Ising model on the square lattice, with J₁, J₃ and Y

The infinite square lattice consists of the integer points (x, y), with metric R² = x² + y². Each site has a spin σ = ±1, and H = Σ J σᵢσⱼ + Σ Y σᵢσⱼσₖσₗ, counting each pair once, with couplings labelled by symmetry class. Y acts on every image of the 4-site cluster (0,0), (1,0), (2,0), (0,1) (8 per site).

class | R² | example | pairs per site
1 | 1 | (0,0) to (1,0) | 2
3 | 4 | (0,0) to (2,0) | 2

Bound the ground-state energy per site, E₀, for (J₁, J₃, Y) = (−5, 1, 1), (3, 2, 1), (10, 11, −1) and (2, 2, −1).

With spatial averages C = ⟨σᵢσⱼ⟩ and U = ⟨σᵢσⱼσₖσₗ⟩, the energy per site is E = 2J₁C₁ + 2J₃C₃ + 8YU. An inequality that holds in every state of a small cluster can be averaged over all the cluster's symmetry images. That makes it a linear constraint on these moments in any configuration, periodic or not. Below, a, b, c, … are the values on a cluster's sites, in order, and brackets give the classes of their pairs. Each step adds a constraint that the last optimum violates, and minimizes E again. The steps were picked from a wider search, with the final certificate known.

For (−5, 1, 1), E = −10C₁ + 2C₃ + 8U. Term by term, E ≥ −20 at the moments (C₁, C₃, U) = (1, −1, −1).
On the straight row a (0,0), b (1,0), c (2,0) [ab, bc in class 1; ac in 3], ⟨(a−b+c)²⟩ = 3 − 4C₁ + 2C₃ ≥ 1, as the sum is odd, so L₁ = 1 − 2C₁ + C₃ ≥ 0. It was −2 at the last optimum; now linear programming gives E ≥ −16 at (1, 1, −1).
On the 4-site cluster a (0,0), b (1,0), c (2,0), d (0,1), add these lines, whose means follow the arrows:
  −(ad + bc) → −2C₁
  abcd → U
Over 2⁴ states the least sum is −1, so L₂ = 1 − 2C₁ + U ≥ 0. It was −2; now E ≥ −10 at (0, −1, −1).
On a (0,−1), b (0,0), c (1,0), d (2,0), e (0,1), add:
  ae → C₃
  abcd + bcde → 2U
Over 2⁵ states the least sum is −1, so L₃ = 1 + C₃ + 2U ≥ 0. It was −2; now E ≥ −20/3 at (1/3, −1/3, −1/3).
The certificate is E + 20/3 = (1/3)L₁ + (14/3)L₂ + (5/3)L₃, in which no term is negative. From above, a search of periodic cells suggests σ = −1 only where x − y ≡ 0, 1, 2 mod 6 (6-site cell). Per cell 4 of 12 and 8 of 12 pairs are antiparallel, which matches the optimum, so E₀ = −20/3.
Relative to the ordering energy (a uniformly random configuration’s energy minus this one’s), 20/3, the gap went 200%, 140%, 50%, 0, and dropping one constraint reopens it to 5.0% (L₁), 140% (L₂) or 50% (L₃). For general couplings the multipliers are (4J₃ − J₁ − 8Y)/3 on L₁, (8Y − 2J₁ − 4J₃)/3 on L₂ and (J₁ + 2J₃ + 8Y)/3 on L₃. Varying J₃ alone, the proof holds for 3/4 ≤ J₃ ≤ 9/2. Below 3/4 the structure is beaten by σ = −1 only where y ≡ 0 mod 2 (2-site cell), with moments (0, 1, −1). Above 9/2 it is beaten by σ = −1 only where x − y ≡ 0, 1 mod 4 (4-site cell), with moments (0, −1, 0).

For (3, 2, 1), E = 6C₁ + 4C₃ + 8U. With L₁ to L₃, E ≥ −10 at (−1, −1, 0).
On the sites of L₁, (a+b+c)² ≥ 1 gives L₄ = 1 + 2C₁ + C₃ ≥ 0. It was −2, but (−1, 1, −1) still reaches −10.
On the sites of L₂, add:
  ad + bc → 2C₁
  abcd → U
Over 2⁴ states the least sum is −1, so L₅ = 1 + 2C₁ + U ≥ 0. It was −2; now E ≥ −6 at (−1/3, −1/3, −1/3).
The certificate is E + 6 = 3L₃ + L₄ + 2L₅. Take σ = −1 only where x − y ≡ 0 mod 3 (3-site cell). Per cell 4 of 6 and 4 of 6 pairs are antiparallel, which matches the optimum, so E₀ = −6.
Relative to the ordering energy, 6, the gap went 67%, 67%, 0, and dropping one constraint reopens it to 100% (L₃), 17% (L₄) or 67% (L₅). As C₁ = −1/3 − (1/6)L₃ + (1/6)L₄ + (1/3)L₅, any configuration within ε of E₀ has −1/3 − (1/18)ε ≤ C₁ ≤ −1/3 + (1/6)ε.

For (10, 11, −1), E = 20C₁ + 22C₃ − 8U. With L₁ to L₅, E ≥ −30 at (0, −1, 1).
On the sites of L₃, add:
  ae → C₃
  −(abcd + bcde) → −2U
Over 2⁵ states the least sum is −1, so L₆ = 1 + C₃ − 2U ≥ 0. It was −2; now E ≥ −22 at (0, −1, 0).
The certificate is E + 22 = 10L₄ + 4L₆ + 8(1 + C₃). Take σ = −1 only where x − y ≡ 0, 1 mod 4 (4-site cell). Per cell 4 of 8 and 8 of 8 pairs are antiparallel, which matches the optimum, so E₀ = −22.
Relative to the ordering energy, 22, the gap went 36%, 0, and dropping one constraint reopens it to 45% (L₄) or 36% (L₆). The simpler choice of σ = −1 only where x − y ≡ 0 mod 3 (3-site cell) has moments (−1/3, −1/3, −1/3), so the certificate's nonzero terms are L₆ = 4/3 and 1 + C₃ = 2/3, and it lies 4·(4/3) + 8·(2/3) = 32/3 above the lower bound.

For (2, 2, −1), E = 4C₁ + 4C₃ − 8U. With L₁ to L₆, E ≥ −8 at (−1, 1, 1).
The certificate is E + 8 = 2L₄ + 2L₆ + 4(1 − U). Take σ = −1 only where x + y ≡ 0 mod 2 (2-site √2×√2 cell). Per cell 4 of 4 and 0 of 4 pairs are antiparallel, which matches the optimum, so E₀ = −8.
Relative to the ordering energy, 8, dropping one constraint reopens the gap to 50% (L₆). Dropping just L₄ costs nothing. For general couplings the multipliers are J₁ on L₄, 2J₃ − J₁ on L₆ and 2J₁ − 4J₃ − 8Y on (1 − U). Varying Y alone, the proof holds for Y ≤ −1/2. Above −1/2 the structure is beaten by σ = −1 only where x − y ≡ 0, 1 mod 4 (4-site cell), with moments (0, −1, 0).

The searches whose results were kept took 0.06 s, with candidate clusters and inequalities already listed.